Choosing N-representability conditions beyond P, Q and G: 6 electrons in 6 orbitals of Zn(CO)O with its Zn–O4 bond stretched to 2.60 Å

Zn(CO)O, bent to 120°, with its Zn–O4 bond stretched from 1.61 to 2.60 Å. It lies in the xy plane. We keep 6 electrons in 6 atom-centred combinations of RHF/def2-SVP orbitals, and freeze the other 46. They are 1 = s(O4), 2 = p(O4), 3 = s(Zn), 4 = p(O4→Zn), 5 = pz(Zn), 6 = p(Zn).

H = Σ h_pq E_pq + ½ Σ (pq|rs)(E_pq E_rs − δ_qr E_ps), where E_pq = a_p†a_q + b_p†b_q, and a and b annihilate up and down electrons. Our bounds are for this finite model, defined by these rounded integrals, with h_pq = h_qp, (pq|rs) = (qp|rs) = (rs|pq) and all others zero. Repulsion integrals under 3 were replaced by their mean field. All energies are in millihartree.
h11 = −3796, h22 = −3148, h33 = −1444, h44 = −3190, h55 = −1135, h66 = −1215, h12 = 3, h13 = −95, h14 = −109, h16 = 137, h23 = −14, h24 = 1, h26 = 8, h34 = 10, h36 = 208, h46 = 50
(11|11) = 793, (11|22) = 759, (11|33) = 220, (11|44) = 766, (11|55) = 194, (11|66) = 218, (22|22) = 785, (22|33) = 219, (22|44) = 715, (22|55) = 193, (22|66) = 217, (33|33) = 341, (33|44) = 230, (33|55) = 321, (33|66) = 316, (44|44) = 806, (44|55) = 200, (44|66) = 226, (55|55) = 354, (55|66) = 306, (66|66) = 344
(12|12) = 154, (14|14) = 153, (16|16) = 3, (24|24) = 40, (26|26) = 3, (34|34) = 4, (35|35) = 69, (36|36) = 67, (46|46) = 4, (56|56) = 21
(11|12) = −7, (11|13) = 10, (11|16) = −10, (11|23) = 6, (11|26) = −11, (11|34) = −27, (11|36) = −54, (11|46) = 10, (22|13) = 8, (22|14) = 14, (22|16) = −10, (22|23) = 6, (22|26) = −11, (22|34) = −24, (22|36) = −53, (22|46) = 8, (33|13) = −6, (33|14) = 28, (33|16) = 7, (33|34) = 5, (33|36) = −7, (33|46) = −9, (44|13) = 8, (44|14) = 29, (44|16) = −9, (44|23) = 5, (44|26) = −10, (44|34) = −27, (44|36) = −58, (44|46) = 9, (55|12) = −4, (55|13) = −7, (55|14) = 20, (55|16) = 9, (55|34) = 3, (55|36) = −3, (55|46) = −5, (66|12) = −11, (66|13) = −5, (66|14) = 27, (66|16) = 10, (66|23) = −4, (66|24) = −3, (66|26) = 3, (66|34) = 5, (66|46) = −7
(12|16) = −4, (12|23) = 4, (12|24) = 8, (12|26) = −7, (12|36) = 6, (13|14) = −9, (14|16) = 6, (14|34) = 7, (14|36) = −11, (14|46) = −8, (15|35) = −5, (26|36) = −5, (34|46) = −3, (36|46) = 6

How cheaply can we bound the energy E of the lowest singlet to within 0.7? The variational 2-RDM (two-electron reduced density matrix) lower bound, or bootstrap, is a semidefinite program. Its unknowns are the one- and two-body moments (expectation values), and it minimizes ⟨H⟩ under conditions that the true state meets. The moments that it finds, the minimizer, need not be those of any state. They can be taken real, and averaged over spin rotations and the changes of orbitals' signs that leave H unchanged. We start with the sum rules ⟨N⟩ = 6, ⟨E_pq N⟩ = 6⟨E_pq⟩ and ⟨S²⟩ = 0, and with ⟨O†O⟩ ≥ 0 for every O that removes two electrons (the P condition), adds two (Q) or moves one (G). At each step we try further conditions, going on to larger ones, up to a limit, if none gains much. We shortlist them by their results, and from that list keep the cheapest that meets the target, or else the cheapest that gains at least half as much as the best.

For orbital 1, say, n1 = E11, q1 = n1 − 1, S1 is its spin, and s1 and d1 project on single and double occupation. A configuration lists the number of electrons in each orbital. The upper bound comes from a trial state, here the lowest singlet eigenvector, at −10566.15. Its main configurations, with their weights rounded down, are 211101 22.1%, 211200 21.4%, 221100 16.3%, 222000 14.1%, 212100 12.4%, 210201 5.3%. Numbers are computed in floating point unless they are called proved. Proved bounds are rounded outwards. Unproved energies and gains can be off by 1 in their last digit, as we round them so that they add up. Working uses the printed numbers, an expectation value given without working uses the unrounded moments, and a 0 may be a small number rounded.

Step 1. P, Q and G give −10576.04, which leaves a gap of 9.89. We show a few of the moments, rounded, in units of 10⁻⁴. We mostly pick ones that differ a lot from the trial state's, or that a test below depends on.
moment | meaning | trial state | minimizer
q4 | excess electrons in p(O4→Zn) | 1429 | 1084
s4 | p(O4→Zn) singly occupied | 5395 | 5798
q2q4 | excess electrons in p(O4) times excess electrons in p(O4→Zn) | −1586 | −1958
S2·S3 | spin correlation of p(O4) and s(Zn) | −2700 | −2380
S3·S4 | spin correlation of s(Zn) and p(O4→Zn) | −2532 | −2972
E41² | a pair from s(O4) to p(O4→Zn) | −262 | −354
E53² | a pair from s(Zn) to pz(Zn) | −715 | −902
Against the trial state, the minimizer changes the terms of H that move no electrons by −19.1. Among the others, it saves most on moving a pair from s(O4) to p(O4→Zn) (−1.4), then a pair from s(Zn) to pz(Zn) (−1.3), then an electron from s(O4) to p(Zn) (−1.1).

Erdahl's T1 condition is ⟨O†O + OO†⟩ ≥ 0 for any sum O of products of three annihilators. The three-body terms cancel. T2 is like T1, but for products of a creator followed by two annihilators. The negative eigenvalues of the whole T1 matrix, over spin orbitals, add up to −1574 in those units, with most weight on products of the orbitals 336 (20%), 244 (8%), 226 (7%) and 224 (7%). Those of T2 add up to −7365, led by 3†24 (12%), 4†36 (6%), 2†36 (4%) and 2†34 (4%).

To find the numbered tests, we scan thousands of simple inequalities at the minimizer, and pick a few that it breaks, favouring short ones with a large estimated gain. For contrast, we sometimes add one that it meets.

(1) X = q2 + q4, the electrons in p(O4) and p(O4→Zn) less 2, takes integer values, so X² ≥ X.
⟨X⟩ = ⟨q2 + q4⟩ = 3652 + 1084 = 4736
⟨X²⟩ = ⟨2 − s2 − s4 + 2 q2q4⟩ = 20000 − 6041 − 5798 + 2(−1958) = 4245
⟨½X(X − 1)⟩ = ½(4245) − ½(4736) = −245.5, which is impossible. The trial state gives 140. Mixing in 245.5/385.5 ≈ 64% of the trial state would repair it, so alone it can close at most that much of the gap.

Braces limit O to some orbitals. Three sets in braces give the orbitals for each of O's three factors. Doublet or quartet limits O to that spin. We can ask that a few orbitals have a positive reduced density matrix, with only the electron numbers and spins that the other orbitals can complete. Its higher moments are new unknowns, shared with any other condition on those orbitals.
A condition's cost is its number of Lagrange multipliers: one for an equation or inequality, and r(r + 1)/2 for each spin block with r rows, which makes 2034 for P, Q and G. Its least eigenvalue is that of its matrix at the current minimizer, in the moments' units, with a row for each distinct product of operators. Its gain is the rise in the bound when we add it and solve again. A density matrix has a row for each allowed state. Higher moments are chosen to make the least eigenvalue as large as possible, even where kept conditions share them.
To search for good orbitals for a type of condition, we estimate the gains of many choices, solve with up to three of the most promising, and list the best. Other candidates may just take the orbitals of a numbered test. In all we solve with 13 conditions, and list 6.
condition | cost | least eigenvalue | gain
(1) alone | 1 | – | 1.91
density matrix of {2,4} | 15 | −31 | 1.91
T1 on {3,4,6} | 37 | −126 | 0.64
T2 on {2,5} | 39 | −6.5 | 0.03
doublet T1 on {2,4}{2,4}{3,4,6} | 55 | −153 | 0.42
T1 on {2,3}{2,4,6}{3,4,6} | 181 | −172 | 1.60
We keep (1) alone, and the gap falls to 7.98.

Step 2.
moment | meaning | trial state | minimizer
q4 | excess electrons in p(O4→Zn) | 1429 | 797
s2 | p(O4) singly occupied | 6476 | 5825
S3·S4 | spin correlation of s(Zn) and p(O4→Zn) | −2532 | −2939
E43 | an electron from s(Zn) to p(O4→Zn) | 6206 | 6419
E41² | a pair from s(O4) to p(O4→Zn) | −262 | −432

The negative eigenvalues of T1 add up to −1189, led by 336 (15%), 224 (7%), 244 (6%) and 226 (6%). Those of T2 add up to −5805, led by 3†24 (10%), 4†36 (5%), 2†36 (4%) and 2†34 (4%).

We solve with 17 conditions, and list 6.
condition | cost | least eigenvalue | gain
T1 on {3,4,6} | 37 | −53 | 0.16
T2 on {2,5} | 39 | −7.7 | 0.04
density matrix of {2,3,4} | 105 | −7.2 | 3.33
doublet T1 on {3,4}{2,3,6}{2,4,6} | 171 | −96 | 0.62
T1 on {2,3,4,6} | 220 | −105 | 0.88
T2 on {3,4,6}†{2,4}{4,6} | 276 | −128 | 1.99
We keep the density matrix of {2,3,4}, and the gap falls to 4.65.

Step 3.
moment | meaning | trial state | minimizer
d5 | pz(Zn) doubly occupied | 45 | 78
q4 | excess electrons in p(O4→Zn) | 1429 | 520
s2 | p(O4) singly occupied | 6476 | 5511
S2·S5 | spin correlation of p(O4) and pz(Zn) | 0 | −48
E41² | a pair from s(O4) to p(O4→Zn) | −262 | −532

The negative eigenvalues of T1 add up to −967, led by 336 (12%), 244 (7%), 146 (7%) and 235 (6%). Those of T2 add up to −4944, led by 3†24 (6%), 4†36 (5%), 2†36 (5%) and 6†46 (4%).

(2) An odd number of electrons in p(O4) leaves a net spin. With Y = q2 and T = S2 + 2 S5, Y + 2Tz is odd, so its square is at least 1, and averaging over rotations gives 3Y² + 4T² ≥ 3.
⟨Y²⟩ = ⟨1 − s2⟩ = 10000 − 5511 = 4489
⟨T²⟩ = ⟨¾ s2 + 3 s5 + 4 S2·S5⟩ = ¾(5511) + 3(24) + 4(−48) ≈ 4013
⟨3Y² + 4T² − 3⟩ = 3(4489) + 4(4013) − 30000 = −481, which is impossible. The trial state gives 0.

(3) W = 3 S2·S5 + 2 S4·S5 vanishes unless pz(Zn) has an unpaired electron. If only orbital 2 has one too, W ≥ −9/4, and if only 4 has, W ≥ −3/2. If both have, W is 5/4 in the quartet and −5/4 ± ½√7 in the doublets. So, rounding down, W ≥ −(21/8) s5.
⟨(21/8) s5 + 3 S2·S5 + 2 S4·S5⟩ = (21/8)(24) + 3(−48) + 2(6) = −69, which is impossible. The trial state gives 0.

(4) Let F be the part of H on s(Zn) and pz(Zn), with the mean field of electrons outside (2 in orbital 1, 1 in orbital 2, 1 in orbital 4), which makes h33 = −557, h55 = −354 and h35 = 0.
Diagonalizing it for each number of electrons and spin that can occur there, and rounding down to eighths, shows that F is at least: (0, 0) 0, (1, ½) −557, (2, 0) −784.125, (2, 1) −659, (3, ½) −554, (4, 0) 19.
With X = n3 + n5 − 1 and T = S3 + S5, it follows that F ≥ L = −589.5 − 392 X + 197 X² + 42 T². This is a subsystem constraint.
As plain numbers, the minimizer has ⟨F⟩ = −591.46, ⟨X⟩ = 0.2549, ⟨X²⟩ = 0.396 and ⟨T²⟩ = 0.4646, so ⟨F − L⟩ = −591.46 + 589.5 + 392(0.2549) − 197(0.396) − 42(0.4646) ≈ 0.44, so it holds. The trial state gives 1.03.

We solve with 21 conditions, and list 11.
condition | cost | least eigenvalue | gain
(2) alone | 1 | – | 0.07
T1 on {1,2,3} | 37 | 2194 | 0.00
density matrix of {2,4,5} | 105 | −1.3 | 0.16
(3) for every choice of orbitals | 120 | – | 0.14
T2 on {3,4,6}†{2,4}{4,6} | 276 | −52 | 0.46
density matrices of {1,2,5}, {2,3,5}, {2,4,5} and {2,5,6} | 420 | −2.0 | 0.25
T2 on {2,3,5} | 423 | −22 | 0.11
doublet T1 on {3,6}{1,2,3}{1,2,4,6} | 435 | −74 | 0.53
quartet T2 on {1,3,6}†{1,3,4,6}{2,3,4,6} | 465 | −84 | 1.88
T1 on {3,6}{1,2,3}{1,2,4,6} | 480 | −74 | 0.68
T1 on {1,2,3,4,6} | 875 | −85 | 1.18
We keep quartet T2 on {1,3,6}†{1,3,4,6}{2,3,4,6}, and the gap falls to 2.77.

Step 4.
moment | meaning | trial state | minimizer
d5 | pz(Zn) doubly occupied | 45 | 56
q2 | excess electrons in p(O4) | 3249 | 3986
q4 | excess electrons in p(O4→Zn) | 1429 | 758
E43 | an electron from s(Zn) to p(O4→Zn) | 6206 | 6413
E52E35 | electrons from p(O4) to pz(Zn) and from pz(Zn) to s(Zn) | 1 | −38
Against the trial state, the minimizer changes the terms of H that move no electrons by +0.99. Among the others, it saves most on moving an electron from s(Zn) to p(O4→Zn) (−3.34), then a pair from s(O4) to p(O4→Zn) (−2.98), then an electron from s(O4) to p(Zn) (−1.19).

The negative eigenvalues of T1 add up to −518, led by 146 (10%), 235 (8%), 336 (7%) and 244 (6%). Those of T2 add up to −1833, led by 6†46 (5%), 4†36 (5%), 3†24 (5%) and 3†34 (4%).

(5) This tests the amplitude for moving an electron from p(O4) to s(Zn) with the T2 operators u = E53a5, v = E52a5, w = n5a3 and x = n5a2, writing (u,v) for ⟨u†v + vu†⟩.
(u,u) = ⟨n5 − d5 − 2 S3·S5⟩ = 120 − 56 − 2(4) = 56
(v,v) = ⟨n5 − d5 − 2 S2·S5⟩ = 120 − 56 − 2(−7) = 78
(w,w) = ⟨n5 + 2 d5⟩ = 120 + 2(56) = 232
(x,x) = ⟨n5 + 2 d5⟩ = 120 + 2(56) = 232
(u,v) = ⟨½ E32n5 + E52E35⟩ = ½(36) + (−38) = −20
(u,w) = ⟨−½ n5 − d5⟩ = −½(120) − 56 = −116
(u,x) = 0
(v,w) = 0
(v,x) = ⟨−½ n5 − d5⟩ = −½(120) − 56 = −116
(w,x) = 0
For O = 4u + 2v + 2w + x, (O,O) = 16(56) + 4(78) + 4(232) + 232 + 16(−20) + 16(−116) + 8(0) + 8(0) + 4(−116) + 4(0) = −272, which is impossible. The trial state gives 0.

T2′ extends T2 by letting each of its two squares add its own single annihilators, on any of the same orbitals, to O. Three-positivity is ⟨O†O⟩ ≥ 0 for every O with terms of degree one and three, with the three-body moments as new unknowns. A triangle inequality says that the probabilities of an occupation pattern on three spin orbitals and of its opposite have a nonnegative sum.
We solve with 17 conditions, and list 9.
condition | cost | least eigenvalue | gain
T2 on {2,3,5} | 423 | −9.9 | 0.04
all triangle inequalities | 440 | −0.96 | 0.00
T1 on {1,3,4}{1,2,3,4}{1,2,3,6} | 685 | −37 | 0.32
doublet T1 on {1,2,6}{1,2,3,4}{1,3,4,6} | 741 | −50 | 0.38
T1 on {1,2,3,4,6} | 875 | −50 | 0.42
three-positivity on {2,3,5} | 1094 | −7.5 | 0.05
density matrices of {1,2,3,6} and {2,3,4,6} | 1720 | −1.6 | 1.94
T2′ on {2,3,4,6}†{2,3,6}{3,4,6} | 2380 | −51 | 0.29
all of T1 | 2695 | −53 | 0.56
We keep the density matrices of {1,2,3,6} and {2,3,4,6}, and the gap falls to 0.83.

Step 5.
moment | meaning | trial state | minimizer
q2 | excess electrons in p(O4) | 3249 | 3515
q4 | excess electrons in p(O4→Zn) | 1429 | 1150
s2 | p(O4) singly occupied | 6476 | 6232
E43 | an electron from s(Zn) to p(O4→Zn) | 6206 | 6275
E41² | a pair from s(O4) to p(O4→Zn) | −262 | −358

The negative eigenvalues of T1 add up to −143, led by 135 (18%), 146 (14%), 246 (10%) and 235 (9%). Those of T2 add up to −489, led by 3†16 (4%), 4†16 (4%), 6†46 (3%) and 1†14 (3%).

We solve with 8 conditions, and list 4.
condition | cost | least eigenvalue | gain
T2 on {2,4,5} | 423 | −2.0 | 0.00
all triangle inequalities | 440 | 1.3 | 0.00
three-positivity on {2,3,5} | 1094 | −0.67 | 0.00
doublet T1 | 2485 | −11 | 0.14
We keep doublet T1, and the gap falls to 0.69.

These five additions cost 4776, and meet the target. Leaving out each addition in turn would lose 0.00, 0.00, 0.11, 1.52 and 0.14. So the density matrix of {2,3,4}, the costliest that the target can spare, could now be dropped, which would save 105 and leave a gap of 0.69. For comparison, P, Q and G would leave 5.32 with all of T1 at a cost of 2695, or 0.42 with all of T2′ at a cost of 30201.

For the conditions that we kept, the Lagrange multipliers write H as a constant plus terms with nonnegative expectation values (a sum-of-squares certificate, too long to print). Rounding them and the trial state, checking in exact arithmetic and rounding the result outwards proves −10566.85 ≤ E ≤ −10566.15.
Evaluating the certificate in the trial state shows where the remaining gap is, rounded so as to add up: 0.03 in P, 0.09 in Q, 0.15 in G, 0.09 in quartet T2 on {1,3,6}†{1,3,4,6}{2,3,4,6}, 0.24 in the density matrices of {1,2,3,6} and {2,3,4,6} and 0.09 in doublet T1. The other conditions have under 0.01 each.